Temple's inequality for a Hulthén potential with exponential terms

(a) A particle in three dimensions has H = −∇² + V with V = −1/(e^r − 1) + 4e^(−r) − 16e^(−2r) (ħ²/2m = 1). E₀ is its lowest energy. Enclose E₀ from the mean and variance of H in simple states, with a proved bound on the next level.
(b) As in (a), with V = −4/(e^r − 1) + 4e^(−r) − 16e^(−2r).

Bounds are rounded outwards (lower ones down, upper ones up), and energy variances are rounded up. Gaps and percentages come from the rounded numbers as printed.

(a) The ground state has no node, so work among s states. On u = rψ, with u(0) = 0, H acts as −u″ + Vu. Put z = 1 − e^(−r) ∈ (0, 1), so that z′ = 1 − z and V = −1/z − 11 + 28z − 16z².

Let E₁ be the bottom of the rest of the spectrum in this sector. The Hulthén potential V₀ = −4/z has levels eₙ = −(4 + (n + 1)²)²/(2n + 2)² while (n + 1)² < 4, and a continuum from −4. Since
  z(V − V₀ − 4) = 3 − 15z + 28z² − 16z³ = (1 − z)[16(z − 3/8)² + 3/4] ≥ 0
min–max gives E₁ ≥ −4 + 4 = 0.

If E₁ ≥ ρ, then (H − E₀)(H − ρ) ≥ 0, so a state of mean energy η < ρ and variance σ² gives Temple's bounds η − σ²/(ρ − η) ≤ E₀ ≤ η. Take ρ = 0.

For u = φ = z e^(−r/2), (H + 53/4)u = (1/z + 28z − 16z²)φ. Averaging over the normalized φ², ⟨zⁿ⁺¹⟩/⟨zⁿ⟩ = (n + 3)/(n + 4), so ⟨1/z²⟩ = 3, ⟨1/z⟩ = 3/2, ⟨z⟩ = 3/4, ⟨z²⟩ = 3/5, ⟨z³⟩ = 1/2 and ⟨z⁴⟩ = 3/7. Then
  (u, (H + 53/4)u) = ⟨1/z + 28z − 16z²⟩ = 3/2 + 21 − 48/5 = 129/10
  ‖(H + 53/4)u‖² = ⟨1/z² + 56 − 32z + 784z² − 896z³ + 256z⁴⟩ = 3 + 56 − 24 + 2352/5 − 448 + 768/7 = 5849/35
so η = −53/4 + 129/10 = −7/20 and σ² = 5849/35 − (129/10)² = 493/700. Thus E₀ ≥ −7/20 − (493/700)/(7/20) = −463/196 > −2.3623.

For u = (1 + 3z/2)φ with φ = z e^(−3r/2), (H + 1)u = (1/4 − 43z/8 + 26z² − 24z³)φ. Averaging over the normalized φ², ⟨zⁿ⁺¹⟩/⟨zⁿ⟩ = (n + 3)/(n + 6), so ⟨z⟩ = 1/2, ⟨z²⟩ = 2/7, ⟨z³⟩ = 5/28, ⟨z⁴⟩ = 5/42, ⟨z⁵⟩ = 1/12 and ⟨z⁶⟩ = 2/33. Then
  ‖u‖² = ⟨1 + 3z + 9z²/4⟩ = 1 + 3/2 + 9/14 = 22/7
  (u, (H + 1)u) = ⟨1/4 − 5z + 287z²/16 + 15z³ − 36z⁴⟩ = 1/4 − 5/2 + 41/8 + 75/28 − 30/7 = 71/56
  ‖(H + 1)u‖² = ⟨1/16 − 43z/16 + 2681z²/64 − 583z³/2 + 934z⁴ − 1248z⁵ + 576z⁶⟩ = 1/16 − 43/32 + 383/32 − 2915/56 + 2335/21 − 104 + 384/11 = 2711/3696
so η = −1 + (71/56)/(22/7) = −105/176 and σ² = (2711/3696)/(22/7) − (71/176)² < 0.0707. Thus E₀ ≥ −105/176 − 0.0707/(105/176) > −0.7151.

For u = (1 + z − 9z²/8)φ with φ = z e^(−r), (H + 1)u = (7/4 − 27z/2 + 165z²/4 − 95z³/2 + 18z⁴)φ. Averaging over the normalized φ², ⟨zⁿ⁺¹⟩/⟨zⁿ⟩ = (n + 3)/(n + 5), so ⟨z⟩ = 3/5, ⟨z²⟩ = 2/5, ⟨z³⟩ = 2/7, ⟨z⁴⟩ = 3/14, ⟨z⁵⟩ = 1/6, ⟨z⁶⟩ = 2/15, ⟨z⁷⟩ = 6/55 and ⟨z⁸⟩ = 1/11. Then
  ‖u‖² = ⟨1 + 2z − 5z²/4 − 9z³/4 + 81z⁴/64⟩ = 1 + 6/5 − 1/2 − 9/14 + 243/896 = 5951/4480
  (u, (H + 1)u) = ⟨7/4 − 47z/4 + 825z²/32 + 143z³/16 − 2429z⁴/32 + 1143z⁵/16 − 81z⁶/4⟩ = 7/4 − 141/20 + 165/16 + 143/56 − 1041/64 + 381/32 − 27/10 = 227/448
  ‖(H + 1)u‖² = ⟨49/16 − 189z/4 + 2613z²/8 − 1280z³ + 48753z⁴/16 − 17619z⁵/4 + 14965z⁶/4 − 1710z⁷ + 324z⁸⟩ = 49/16 − 567/20 + 2613/20 − 2560/7 + 146259/224 − 5873/8 + 2993/6 − 2052/11 + 324/11 = 7673/36960
so η = −1 + (227/448)/(5951/4480) = −3681/5951 and σ² = (7673/36960)/(5951/4480) − (2270/5951)² < 0.0108. Thus E₀ ≥ −3681/5951 − 0.0108/(3681/5951) > −0.6361.

So −0.6361 ≤ E₀ ≤ −0.6185, a gap of 2.8% of the binding energy. Numerically (uncertified) E₀ ≈ −0.62113. On the same scale the lower bounds −2.3623, −0.7151 and −0.6361 miss it by 280%, 15% and 2.4%, and the upper bounds −0.3500, −0.5965 and −0.6185 by 44%, 4.0% and 0.42%. By Eckart's inequality the last state has a squared overlap of at least (ρ − η)/(ρ − E₀) ≥ (3681/5951)/(0.6361) ≥ 0.972 with the true one.

(b) Put z = 1 − e^(−r) ∈ (0, 1), so that z′ = 1 − z and V = −4/z − 8 + 28z − 16z².

The Hulthén potential V₀ = −7/z has levels eₙ = −(7 + (n + 1)²)²/(2n + 2)² while (n + 1)² < 7, and a continuum from −7. Since
  z(V − V₀ − 7) = 3 − 15z + 28z² − 16z³ = (1 − z)[16(z − 3/8)² + 3/4] ≥ 0
min–max gives E₁ ≥ −121/16 + 7 = −9/16.

Take ρ = −9/16.

For u = φ = z e^(−2r), (H + 17)u = (1/z + 28z − 16z²)φ. Averaging over the normalized φ², ⟨zⁿ⁺¹⟩/⟨zⁿ⟩ = (n + 3)/(n + 7), so ⟨1/z²⟩ = 15, ⟨1/z⟩ = 3, ⟨z⟩ = 3/7, ⟨z²⟩ = 3/14, ⟨z³⟩ = 5/42 and ⟨z⁴⟩ = 1/14. Then
  (u, (H + 17)u) = ⟨1/z + 28z − 16z²⟩ = 3 + 12 − 24/7 = 81/7
  ‖(H + 17)u‖² = ⟨1/z² + 56 − 32z + 784z² − 896z³ + 256z⁴⟩ = 15 + 56 − 96/7 + 168 − 320/3 + 128/7 = 2875/21
so η = −17 + 81/7 = −38/7 and σ² = 2875/21 − (81/7)² = 442/147. Thus E₀ ≥ −38/7 − (442/147)/(−9/16 + 38/7) = −9886/1635 > −6.05.

So −6.05 ≤ E₀ ≤ −5.42, a gap of 11% of the binding energy. Numerically (uncertified) E₀ ≈ −5.538. On the same scale the lower bound misses it by 9.2%, and the upper by 2.1%. By Eckart's inequality this state has a squared overlap of at least (ρ − η)/(ρ − E₀) ≥ (545/112)/(−9/16 + 6.05) ≥ 0.88 with the true one.